Lowest energy at 6 flux quanta per cell in an oblique lattice with plane group p2

A spinless charge in the infinite plane has H = (−i∇ − A)² + V, with

V = 0.2 C₁ − 0.2 C₂
C₁ = cos x
C₂ = cos(x − y)

The coordinates are the phases bᵢ·r of the cell's reciprocal basis, so ∇² = ∂x² + 0.5∂x∂y + 1.5∂y², with energies in units of ħ²b₁²/2m. Reciprocal vectors G = (h, j) have integer entries, and |G|² = h² + 0.5hj + 1.5j². Lengths are in units of 1/b₁. The field B = curl A is uniform, and B times the cell's area is 2π × 6. Bound the bottom E₀ of the spectrum.

Bounds are rounded outwards (lower ones down, upper ones up) unless marked ≈, and the factors exp(−X/2) and √(1 − exp(−X)) below are rounded up. Percentages come from the printed numbers.

The cell's area is 4π²/√1.4375, so B ≈ 1.1449204, and without V the Landau levels are (2n + 1)B. Term by term, V ≥ v = −(0.2×1 + 0.2×1) = −0.4. Hence E₀ ≥ B + v ≥ 0.744. By the diamagnetic inequality, E₀ is also at least its value with no field, which plane waves put above −0.030. To mix the two, let K = (−i∇ − A)² ≥ B and write H = 0.9K + (0.1K + V). The bracket is at least the bottom of −0.1∇² + V, which plane waves put above −0.189. So E₀ ≥ 0.9B − 0.189 ≥ 0.841, better than either.

Let P project on the lowest Landau level. It turns a wave exp(iG·r) into exp(−X/2) times a unitary, with X = |G|²/2B. These are the waves of V and V²:

wave | G² | sum of coefficients' sizes ≤ | X | exp(−X/2) ≤
C₁ | 1 | 1 | 0.4367 | 0.804
C₂ | 2 | 1 | 0.873 | 0.647
C₃ = cos y | 1.5 | 1 | 0.655 | 0.721
C₄ = cos 2x | 4 | 1 | 1.747 | 0.418
C₅ = cos(2x − y) | 4.5 | 1 | 1.965 | 0.375
C₆ = cos(2x − 2y) | 8 | 1 | 3.49 | 0.175

So ‖PVP‖ ≤ 0.2×0.804 + 0.2×0.647 = 0.2902. Each wave leaks out of the level with amplitude √(1 − exp(−X)), so the squared coupling to higher levels is at most (0.2×0.595 + 0.2×0.764)² ≤ 0.0739. It's also at most ‖PV²P‖, and
V² = 0.04 − 0.04 C₃ + 0.02 C₄ − 0.04 C₅ + 0.02 C₆
makes that at most 0.04 + 0.04×0.721 + 0.02×0.418 + 0.04×0.375 + 0.02×0.175 ≤ 0.0957. The two blocks of H are at least B − 0.2902 ≥ 0.8547 and 3B + v ≥ 3.0347. The 2×2 matrix with that diagonal and squared coupling 0.0739 gives E₀ ≥ 0.821, which is no improvement. From above, the level's Gaussian state damps each wave by exp(−X). Centred at (1, 1)π, where C₁ ≈ −1.00 and C₂ ≈ 1.00, it gives E₀ ≤ 0.933.

The unitaries for (1, 0) and (0, 1) commute up to exp(±2πi × 1/6), so they reduce to 6×6 clock and shift matrices, times phases exp(iθ₁) and exp(iθ₂). Now let P keep N levels. At each θ, Ritz's method gives an upper bound. Any E < (2N + 1)B + v is a lower one if no eigenvalue falls below it on subtracting [PV²P − (PVP)²]/[(2N + 1)B + v − E] (Schur). The best state's energy is stationary in θ, so a grid of half-spacing δ misses it by at most ½Σ|V(G)|(|h| + |j|)²δ² ≈ 0.500δ², an allowance that the lower bounds include.

N | (2N + 1)B + v | E₀ ≥ | E₀ ≤ | width/(B − E₀) | allowance for θ | time
1 | 3.03 | 0.9107 | 0.9199 | 4.0% | 4.7×10⁻⁵ | 0.8 s
2 | 5.32 | 0.9129 | 0.9143 | 0.60% | 4.7×10⁻⁵ | 0.8 s
4 | 9.90 | 0.913090 | 0.913170 | 0.035% | 4.7×10⁻⁵ | 1.2 s
8 | 19.06 | 0.913092 | 0.913140 | 0.021% | 4.7×10⁻⁵ | 2.1 s

So 0.913092 ≤ E₀ ≤ 0.913140, and the lattice lowers the energy by between 0.231780 and 0.231829. The lowest level's upper bound alone finds 97% of the proved 0.231780. At other fields:

flux quanta | B | E₀ | B − E₀
0 | 0 | [−0.030, −0.029] | [0.029, 0.030]
3 | 0.5725 | [0.409, 0.411] | [0.161, 0.164]
6 | 1.1449204 | [0.913092, 0.913140] | [0.231780, 0.231829]
12 | 2.2898 | [1.988, 1.990] | [0.299, 0.302]